Magnetization curves of an Ising model on the rhombohedral lattice of chains, with J₁, J₂, J₃ and J₄

The infinite rhombohedral lattice of chains consists of the integer points (x, y, z) with x − y ≡ z mod 3, with metric R² = 10x² + 10xy + 10y² + z². Each site has a spin σ = ±1, and H = Σ J σᵢσⱼ, counting each pair once, with couplings labelled by symmetry class.

class | R² | example | pairs per site
1 | 9 | (0,0,0) to (0,0,3) | 1
2 | 11 | (0,0,0) to (1,0,1) | 3
3 | 14 | (0,0,0) to (0,1,2) | 3
4 | 26 | (0,0,0) to (1,0,4) | 3

Bound the least energy per site E₀ at each magnetization M from 0 to 1, for (J₁, J₂, J₃, J₄) = (5, 4, 1, 1), (3, 3, 2, 2) and (3, 1, 3, 1).

With spatial averages M = ⟨σ⟩ and C = ⟨σᵢσⱼ⟩, the energy per site is E = J₁C₁ + 3J₂C₂ + 3J₃C₃ + 3J₄C₄. An inequality that holds in every state of a small cluster can be averaged over all the cluster's symmetry images. That makes it a linear constraint on these moments in any configuration, periodic or not. Below, a, b, c, … are the values on a cluster's sites, in order, and brackets give the classes of their pairs. Coexisting domains of two structures attain the chord between their points (M, E). Kanamori's method proves a chord to be E₀ by writing E minus the chord as a sum of nonnegative terms.

For (5, 4, 1, 1), E = 5C₁ + 12C₂ + 3C₃ + 3C₄. A search of periodic cells suggests these structures, with moments (M, C₁, C₂, C₃, C₄):
I: σ = −1 only where z ≡ 0 mod 2 (2-site cell); (0, −1, −1, 1, 1); E = −11
II: σ = −1 only where z ≡ 0, 2 mod 5 (5-site cell); (1/5, 1/5, −3/5, 1/5, −3/5); E = −37/5
III: σ = −1 only where z ≡ 0, 2 mod 7 (7-site cell); (3/7, −1/7, −1/7, 3/7, −1/7); E = −11/7
IV: σ = −1 only where z ≡ 0 mod 5 (5-site cell); (3/5, 1/5, 1/5, 1/5, 1/5); E = 23/5
V: σ = +1 everywhere; (1, 1, 1, 1, 1); E = 23

On the pair a (0,0,0), b (1,0,1) [in class 2], L₁ = ⟨(1−a)(1−b)⟩ = 1 − 2M + C₂ ≥ 0.
On the triangle a (0,0,0), b (1,0,1), c (0,1,2) [ab, bc in class 2; ac in 3], ⟨(a+b+c)²⟩ = 3 + 4C₂ + 2C₃ ≥ 1, as the sum is odd, so L₂ = 1 + 2C₂ + C₃ ≥ 0.
On (0,0,−3), (0,0,0), (1,0,1) [ab in 1; bc in 2; ac in 4], (a+b+c)² ≥ 1 gives L₃ = 1 + C₁ + C₂ + C₄ ≥ 0.
On the parallelogram a (0,1,−1), b (0,0,0), c (0,1,2), d (0,0,3) [ac, bd in 1; ab, cd in 2; bc in 3; ad in 4], ⟨(a+b+c+d−1)²⟩ = 5 − 8M + 4C₁ + 4C₂ + 2C₃ + 2C₄ ≥ 1, so L₄ = 2 − 4M + 2C₁ + 2C₂ + C₃ + C₄ ≥ 0.
Chord I–II is exact, as E − (18M − 11) = 5L₁ + L₂ + L₃ + 2L₄ ≥ 0.
On (0,0,0), (1,0,4) [in class 4], L₅ = ⟨(1−a)(1−b)⟩ = 1 − 2M + C₄ ≥ 0.
On a (0,1,−1), b (0,0,0), c (1,0,1), d (0,1,2), e (0,0,3) [ad, be in 1; ab, bc, cd, de in 2; ac, bd, ce in 3; ae in 4], ⟨(a+b+c+d+e−2)²⟩ = 9 − 20M + 4C₁ + 8C₂ + 6C₃ + 2C₄ ≥ 1, so L₆ = 4 − 10M + 2C₁ + 4C₂ + 3C₃ + C₄ ≥ 0.
Chord II–III is exact, as E − ((51/2)M − 25/2) = (13/2)L₁ + (9/4)L₄ + (1/2)L₅ + (1/4)L₆ ≥ 0.
On (0,0,0), (0,0,3) [in class 1], L₇ = ⟨(1−a)(1−b)⟩ = 1 − 2M + C₁ ≥ 0.
Chord III–IV is exact, as E − (36M − 17) = 8L₁ + 2L₅ + L₆ + 3L₇ ≥ 0.
On (0,0,0), (0,1,2) [in class 3], L₈ = ⟨(1−a)(1−b)⟩ = 1 − 2M + C₃ ≥ 0.
Chord IV–V is exact, as E − (46M − 23) = 12L₁ + 3L₅ + 5L₇ + 3L₈ ≥ 0.

So in a field, with energy E − hM, M = 0 for 0 < h < 18, M = 1/5 for 18 < h < 51/2, M = 3/7 for 51/2 < h < 36, M = 3/5 for 36 < h < 46 and M = 1 for h > 46. A linear program at fixed M also bounds E₀, starting from the range that the one-site moment leaves each term alone (Fréchet's inequalities). The table gives its bound at the M of I, II, III and IV as larger clusters are admitted, and the worst gap there, relative to the 11 by which I beats a random arrangement with the same M, which has E = 0.

M | 0 | 1/5 | 3/7 | 3/5 | gap
each term alone (Fréchet) | −23 | −69/5 | −23/7 | 23/5 | 109%
plus L on ≤ 3 sites | −11 | −9 | −23/7 | 23/5 | 16%
plus L on ≤ 4 sites | −11 | −37/5 | −13/7 | 23/5 | 2.6%
plus L on ≤ 5 sites | −11 | −37/5 | −11/7 | 23/5 | 0

For (3, 3, 2, 2), E = 3C₁ + 9C₂ + 6C₃ + 6C₄. The candidates are:
VI: σ = −1 only where z ≡ 0, 1, 3, 6 mod 8 (8-site cell); (0, 1/2, −1/2, 0, −1); E = −9
II: M = 1/5, E = −36/5
VII: σ = −1 only where z ≡ 0 mod 3 (3-site cell); (1/3, 1, −1/3, −1/3, −1/3); E = −4
IV: M = 3/5, E = 24/5
V: M = 1, E = 24

On the sites of L₆, ⟨(a+b+c+d+e)²⟩ = 5 + 4C₁ + 8C₂ + 6C₃ + 2C₄ ≥ 1, so L₉ = 2 + 2C₁ + 4C₂ + 3C₃ + C₄ ≥ 0.
Chord VI–II is exact, as E − (9M − 9) = (3/2)L₂ + (9/2)L₅ + (3/2)L₉ ≥ 0.
Chord II–VII is exact, as E − (24M − 12) = (3/2)L₂ + (9/2)L₅ + (3/2)L₆ ≥ 0.
Chord VII–IV is exact, as E − (33M − 15) = 3L₁ + (9/2)L₅ + (3/2)L₆ + (3/2)L₈ ≥ 0.
Chord IV–V is exact, as E − (48M − 24) = 9L₁ + 6L₅ + 3L₇ + 6L₈ ≥ 0.
So M = 0 for 0 < h < 9, M = 1/5 for 9 < h < 24, M = 1/3 for 24 < h < 33, M = 3/5 for 33 < h < 48 and M = 1 for h > 48. At M = 0 the linear program's bound, with Fréchet's inequalities always kept, drops from −9 to −10 without L₂ and −12 without L₉. No other single L matters there.

For (3, 1, 3, 1), E = 3C₁ + 3C₂ + 9C₃ + 3C₄. The candidates are:
VIII: σ = −1 only where x + z ≡ 0 mod 2 (2-site cell); (0, −1, 1/3, −1/3, −1/3); E = −6
IX: σ = −1 only where z ≡ 0, 1 mod 5 (5-site cell); (1/5, −3/5, 1/5, −3/5, 1/5); E = −6
X: σ = −1 only where z ≡ 0, 1 mod 6 (6-site cell); (1/3, −1/3, 1/3, −1/3, −1/3); E = −4
IV: M = 3/5, E = 18/5
V: M = 1, E = 18

On (1,0,−2), (0,0,0), (0,1,2) [ab, bc in 3; ac in 4], (a+b+c)² ≥ 1 gives L₁₀ = 1 + 2C₃ + C₄ ≥ 0.
On (0,0,0), (1,0,1), (0,0,3) [ac in 1; ab in 2; bc in 3], (a+b+c)² ≥ 1 gives L₁₁ = 1 + C₁ + C₂ + C₃ ≥ 0.
Chord VIII–IX is exact, as E + 6 = 3L₁₀ + 3L₁₁ ≥ 0.
Chord IX–X is exact, as E − (15M − 9) = (3/2)L₄ + (9/2)L₈ + (3/2)L₁₀ ≥ 0.
Chord X–IV is exact, as E − ((57/2)M − 27/2) = (9/4)L₅ + (3/4)L₆ + (3/2)L₇ + (27/4)L₈ ≥ 0.
Chord IV–V is exact, as E − (36M − 18) = 3L₁ + 3L₅ + 3L₇ + 9L₈ ≥ 0.
So M = 1/5 for 0 < h < 15, M = 1/3 for 15 < h < 57/2, M = 3/5 for 57/2 < h < 36 and M = 1 for h > 36. At M = 1/5 the linear program's bound drops from −6 to −36/5 without L₁₀. No other single L matters there.

The searches whose results were kept took 0.03 s, with candidate clusters and inequalities already listed.